Bound states of a waveguide junction with three leads

· · ↑ · · · ·
· ← A B · C ·
· · D E · F G
· H I J K L ·
M N · O P · ·
↓ · · · · · ·

The lettered columns are 5, 3, 5, 5, 4, 5 and 5 wide, and the rows, from the top, 5, 4, 5 and 5 high. Each arrow continues its row or column to infinity. With hard walls, bound the eigenvalues λₙ of −∇² below the continuum.

Bounds are rounded outwards (lower ones down, upper ones up). Gaps and binding energies come from the printed numbers.

The leads are 5 wide, so the continuum's edge is π²/25 = 0.3947842. Hersch's method gives each shared border its own number p, and adds p∫ψ² over that border to the energy on one side and −p∫ψ² on the other, which changes nothing in total. Each piece then separates into intervals with these Robin coefficients at their ends (∞ at walls), and λ₁ is at least the lowest piece's level. The table gives each interval's two coefficients and its ground state, with rounded constants and coordinates measured within the piece, and adds up the exact levels, each rounded down.

piece | x ends: ground state | y ends: ground state | level ≥
A | (0.53, 0.07): sin(0.270x + 0.47) | (−0.05, 0.53): sin(0.194(5−y) + 0.35) | 0.073 + 0.037 = 0.110
B | (−0.07, ∞): sin(0.262(5−x)) | (−0.13, ∞): sin(0.198(5−y)) | 0.068 + 0.039 = 0.107
C | (∞, ∞): sin(πx/5) | (−0.54, ∞): sinh(0.535(5−y)) | 0.394 − 0.287 = 0.107
D | (∞, 0): sin(πx/10) | (−0.01, 0.05): cos(0.0949y + 0.10) | 0.098 + 0.009 = 0.107
E | (0, ∞): cos(πx/10) | (−0.06, 0.13): cos(0.0942y + 0.57) | 0.098 + 0.008 = 0.106
F | (∞, 0.71): sin(0.505x) | (−0.38, 0.54): sinh(0.373(4−y) + 0.85) | 0.254 − 0.140 = 0.114
G | (−0.71, ∞): sinh(0.709(5−x)) | (∞, ∞): sin(πy/4) | −0.503 + 0.616 = 0.113
H | (∞, −0.45): sinh(0.354x) | (0.6, ∞): sin(0.491(5−y)) | −0.126 + 0.241 = 0.115
I | (0.45, −0.12): sin(0.0878x + 0.19) | (∞, 0.01): sin(0.320y) | 0.007 + 0.102 = 0.109
J | (0.12, 0.24): cos(0.246x − 0.45) | (0.24, 0.06): cos(0.219y − 0.83) | 0.060 + 0.048 = 0.108
K | (−0.24, 0.34): sinh(0.224(4−x) + 0.79) | (0.18, ∞): sin(0.399(5−y)) | −0.051 + 0.159 = 0.108
L | (−0.34, ∞): sinh(0.311(5−x)) | (∞, 0.38): sin(0.454y) | −0.097 + 0.205 = 0.108
M | (∞, −0.37): sinh(0.348x) | (0.53, ∞): sin(0.481(5−y)) | −0.122 + 0.231 = 0.109
N | (0.37, ∞): sin(0.688(3−x)) | (∞, −0.6): sinh(0.597y) | 0.473 − 0.357 = 0.116
O | (∞, 0.1): sin(0.367x) | (∞, −0.24): sinh(0.158y) | 0.134 − 0.025 = 0.109
P | (−0.1, ∞): sin(0.316(4−x)) | (∞, −0.18): sin(0.108y) | 0.099 + 0.011 = 0.110

The leads at A and M, with p = −0.53, have π²/25 − 0.53² ≥ 0.113. So λ₁ ≥ 0.106.

Cutting off a lead 1.5 widths down with a Robin wall of coefficient κ leaves a tail that costs at least its threshold minus κ². So λₙ is at least the smaller of that and the cut region's n-th level, which finite elements bound by Lehmann–Goerisch. The same functions, with tails that decay at the rate κ, give upper bounds. Binding is the edge minus the upper bound.

n | κ | lower | upper | binding/edge | gap/binding
1 | 0.5206 | 0.123631 | 0.123633 | 68.7% | 0.00074%
2 | 0.4543 | 0.188328 | 0.188331 | 52.3% | 0.0015%
3 | 0.3604 | 0.264858 | 0.264863 | 32.9% | 0.0038%
4 | 0.235 | 0.339529 | 0.339540 | 14.0% | 0.020%
5 | 0.1827 | 0.361359 | 0.361369 | 8.46% | 0.030%
6 | 0.125 | 0.379114 | 0.379136 | 3.96% | 0.14%

Neumann cuts at the arrows' tails leave level 7 at or above 0.4100, so exactly six levels lie below the edge. The maps give the trial probabilities in percent (uncertified), with the sign of ψ, or ± where both signs matter.

n = 1, with 1% in the leads:
 ·  · 11  8  · <1  ·
 ·  · 19 20  · <1 <1
 · <1 12 22  3 <1  ·
<1 <1  ·  3  1  ·  ·

n = 2, with 2% in the leads:
  ·   · −16  −7   ·  <1   ·
  ·   ·  −6  −3   ·  <1  <1
  ·  <1  ±1 +24 +15  +1   ·
 <1  <1   · +15 +10   ·   ·

n = 3, with 6% in the leads:
  ·   · +26  +6   ·  <1   ·
  ·   ·  ±6  −4   ·  <1  <1
  ·  −1 −20  ±9  +8  +2   ·
 <1  <1   ·  +6  +6   ·   ·

n = 4, with 1% in the leads:
  ·   ·  −1  <1   ·  +7   ·
  ·   ·  <1  <1   · +41  +3
  ·  <1  <1  −2  +6 +34   ·
 <1  <1   ·  −4  −1   ·   ·

n = 5, with 19% in the leads:
  ·   · +17 −15   ·  <1   ·
  ·   ·  ±4 −19   ·  +1  <1
  ·  +3 +19  ±2  <1  <1   ·
 +1  <1   ·  <1  <1   ·   ·

n = 6, with 44% in the leads:
  ·   ·  <1  +1   ·  <1   ·
  ·   ·  <1  <1   ·  <1  <1
  ·  <1  <1  <1  <1  <1   ·
+47  +8   ·  <1  <1   ·   ·